The one-dimensional soft-Coulomb model of [Li–He]⁺

Four electrons on a continuous line repel by w(r) = 1/√(r² + 0.25), in atomic units. Fixed nuclei of charges 3 and 2 at x = −1.5 and 1.5 attract each with v(x) = −3/√((x + 1.5)² + 0.25) − 2/√((x − 1.5)² + 0.25). E is the lowest singlet, and E′ the lowest triplet. Nuclear repulsion is not included.

Bounds, including those on v, orbital energies and Onsager's cost, are rounded outwards (lower ones down, upper ones up). Gaps and the percentage recovered come from the printed numbers.

Cutting the line at ±11 with Neumann conditions can only lower E, and v ≥ −0.476 outside. With one, two, three or four electrons out there, their repulsion dropped and the rest bounded as below, the energy is at least −11.499 − 0.476 = −11.975, −8.525 − 2 × 0.476 = −9.477, −4.959 − 3 × 0.476 = −6.387 or −4 × 0.476 = −1.904. So a lower bound for |x| < 11 holds on the whole line, up to −11.975.

At the nuclei, v(−1.5) = −6 − 2/√9.25 = −6.658 and v(1.5) = −3/√9.25 − 4 = −4.986. Inside the cuts, orbitals 1 to 6 have energies of at least −4.959, −3.730, −2.801, −2.033, −1.479, −1.084. Dropping w gives E ≥ −2 × 4.959 − 2 × 3.730 = −17.378.

Onsager: w is positive definite, so the four electrons with countercharges 1.7 and 1.3 at −1.5 and 1.5 have energy ≥ 0, self-terms included. In place of their repulsion, v becomes −1.3/√((x + 1.5)² + 0.25) − 0.7/√((x − 1.5)² + 0.25), at a cost of ½(4 + 1.7² + 1.3²)w(0) + 2.21w(3) ≤ 9.307. The new levels inside the cuts give E ≥ −2 × 1.861 − 2 × 1.215 − 9.307 = −15.459, recovering 45% of w's effect (about 4.22).

A preliminary trial state gives E ≤ −13.15. Bazley's inequality w ≥ P[P(w + c)⁻¹P]⁻¹P − c holds for any projection P and shift c > 0. If P keeps the orbital products with energy under the cutoff −13.15 + 6c, all others stay at or above −13.15, and a finite matrix gives the bound. Projected singly, the pairs in the orbitals (1,1,2,2), even or odd under exchange, would trade means for harmonic means:
pair | number | ⟨w⟩ | 1/⟨1/(w + 0.05)⟩ − 0.05
(1,1) even | 1 | 1.453 | 1.298
(1,2) odd | 3 | 0.397 − 0.010 ≈ 0.387 | 0.357
(1,2) even | 1 | 0.397 + 0.010 ≈ 0.407 | 0.361
(2,2) even | 1 | 1.320 | 1.091
First order is about −17.378 + 1.453 + 3 × 0.387 + 0.407 + 1.320 ≈ −13.037. The cutoff −12.85 keeps 43 singlets and gives −13.286. The best trial state's main configurations in the first eight orbitals have these uncertified weights.
orbitals | energy | in that matrix's lowest state | in the best trial state
(1,1,2,2) | −2 × 4.959 − 2 × 3.730 = −17.378 | 0.9544 | 0.9447
(1,1,2,4) | −2 × 4.959 − 3.730 − 2.033 = −15.681 | 0.0136 | 0.0132
(1,1,2,5) | −2 × 4.959 − 3.730 − 1.479 = −15.127 | 0.0066 | 0.0079
(1,1,2,3) | −2 × 4.959 − 3.730 − 2.801 = −16.449 | 0.0088 | 0.0072
(1,2,2,3) | −4.959 − 2 × 3.730 − 2.801 = −15.220 | 0.0061 | 0.0052
(1,2,2,4) | −4.959 − 2 × 3.730 − 2.033 = −14.452 | 0.0031 | 0.0046
(1,1,2,6) | −2 × 4.959 − 3.730 − 1.084 = −14.732 | 0.0018 | 0.0029
all others | – | 0.0056 | 0.0143

Rayleigh–Ritz with walls at ±11 gives upper bounds, and gaps are relative to w's effect, 4.22.
c | cutoff | Neumann states | lower | upper | gap | time
0.05 | −12.85 | 43 | −13.29 | −13.14 | 3.6% | 60 ms
0.3 | −11.35 | 118 | −13.229 | −13.153 | 1.8% | 90 ms
0.7 | −8.95 | 516 | −13.192 | −13.160 | 0.76% | 0.25 s
1 | −7.15 | 1261 | −13.181 | −13.163 | 0.43% | 0.99 s
So −13.181 ≤ E ≤ −13.163. The trial state has ⟨Σw⟩ ≈ 4.08 and largest natural occupations 1.994, 1.984, 0.014, 0.006, with 2.04 and 1.96 electrons nearest to x = −1.5 and 1.5.

The same method encloses the other state.
state | bound without w (inside the cuts) | main orbitals and weight | lower | upper | minus E
lowest triplet | −16.449 | (1,1,2,3), 73% | −12.289 | −12.262 | [0.874, 0.919]

Moving the two nuclei gives:
distance | nuclear repulsion | that plus E | E′ − E
2 | 6w(2) = 2.9104 | [−11.156, −11.125] | [0.940, 1.015]
2.5 | 6w(2.5) = 2.3534 | [−11.209, −11.178] | [0.902, 0.975]
3 | 6w(3) = 1.9728 | [−11.209, −11.190] | [0.874, 0.919]
3.5 | 6w(3.5) = 1.6971 | [−11.218, −11.186] | [0.832, 0.906]
4.5 | 6w(4.5) = 1.3252 | [−11.212, −11.178] | [0.819, 0.895]